A one-dimensional complex ABC with contact forces

The real line holds one particle A of mass 1 and charge −1, one particle B of mass 3 and charge −1 and one particle C of mass 2 and charge 6. H = Σpᵢ²/2mᵢ + Σgᵢⱼδ(xᵢ − xⱼ) over three pairs (ħ = 1), with the charges' products g(AB) = 1, g(AC) = −6 and g(BC) = −6. Is ABC stable, and where is the bottom E of its spectrum?

Decimal bounds, including those on the margin of stability, are rounded outwards (lower ones down, upper ones up). Percentages come from the printed bounds.

A pair of reduced mass μ has the cusp exp(−κ|x|), with κ = −μg: κ(AB) = −1 × 3/4 = −3/4, κ(AC) = 6 × 2/3 = 4 and κ(BC) = 6 × 6/5 = 36/5. So AC is bound at −½ × 4 × 6 = −12 and BC is bound at −½ × 36/5 × 6 = −108/5.

Hall–Post: the internal kinetic energy is the sum of the pairs' relative ones with weights (mᵢ + mⱼ)/6, and each weight divides that pair's energy. Dropping the AB repulsion leaves E ≥ −12/(1/2) − (108/5)/(5/6) = −1248/25 = −49.9200.

Barta: E is at least the least Hψ/ψ of any positive ψ. The product ψ of the three cusps cancels every δ, and decays in each gap at the rate a = Σκ of the pairs spanning it. With vᵢ = −∂ᵢ ln ψ/mᵢ, the three orderings up to reflection have
ordering | a | v | Hψ/ψ = −Σ½mv² | probability
ABC | 13/4, 56/5 | −13/4, −53/20, 28/5 | −169/32 − 8427/800 − 784/25 = −1887/40 | 129/418
ACB | 13/4, 129/20 | −13/4, −8/5, 43/20 | −169/32 − 64/25 − 5547/800 = −591/40 | 112/209
BAC | 129/20, 56/5 | −43/20, −19/4, 28/5 | −5547/800 − 361/32 − 784/25 = −1983/40 | 65/418
The least value, in BAC, proves E ≥ −1983/40 = −49.5750. The probabilities go as 1/Πa, and averaging gives E ≤ −22941/760 ≤ −30.1855.

The v need not be a gradient. Squaring ∂ᵢ + mᵢvᵢ proves E ≥ −max Σ½mv² whenever the separation speeds of two neighbours, before and after their exchange, add up to at least −2g: −2 for AB, 12 for AC and 12 for BC. The optimum rounds to this, with v reversed and negated in mirror images.
ordering | v | Σ½mv²
ABC | −2.81, −2.18, 4.67 | 32.88555
ACB | −5.32, −2.03, 3.12 | 32.8737
BAC | −1.59, −4.22, 4.49 | 32.85645
In ABC, for instance, AB has 0.63 − 2.63 = −2 with BAC and BC has 6.85 + 5.15 = 12 with ACB. Hence E ≥ −32.88555.

For an upper bound, let the rate in a gap depend freely on the two groups that it separates: a = 4 for A–BC, 7.5 for B–AC and 10.3 for C–AB.
ordering | probability | v | Σ½mv² | contacts Σga
ABC | 0.3440 | −4, −2.1, 5.15 | 41.14 | 4 − 61.8 = −57.8
ACB | 0.4725 | −4, −1.75, 2.5 | 20.44 | −24 − 45 = −69
BAC | 0.1835 | −2.5, −2.8, 5.15 | 39.82 | 7.5 − 61.8 = −54.3
The unrounded entries give E ≤ −31.3345, and sums of 3, 8 and 24 such functions give −31.5724, −31.8036 and −31.8458 (0.73 s).

Against E ≤ −31.8458, relative gaps are 57% for Hall–Post, 56% for Barta and 3.2% for the unrounded v, whose bound is −32.8744 (7 ms). Dropping the AB repulsion lowers that to −35.334. Uncertified, the optimum's multipliers (and the trial state) give probability 0.385 (0.442) to ACB, 0.387 (0.367) to ABC and 0.228 (0.191) to BAC, while ⟨δ⟩ is 2.17 (2.60) for AB, 4.10 (3.88) for AC and 7.22 (7.17) for BC.

Thresholds are −108/5 for A + BC, −12 for B + AC and 0 for C + AB. So ABC is stable, by at least 10.2458 and at most 11.2744, against A + BC.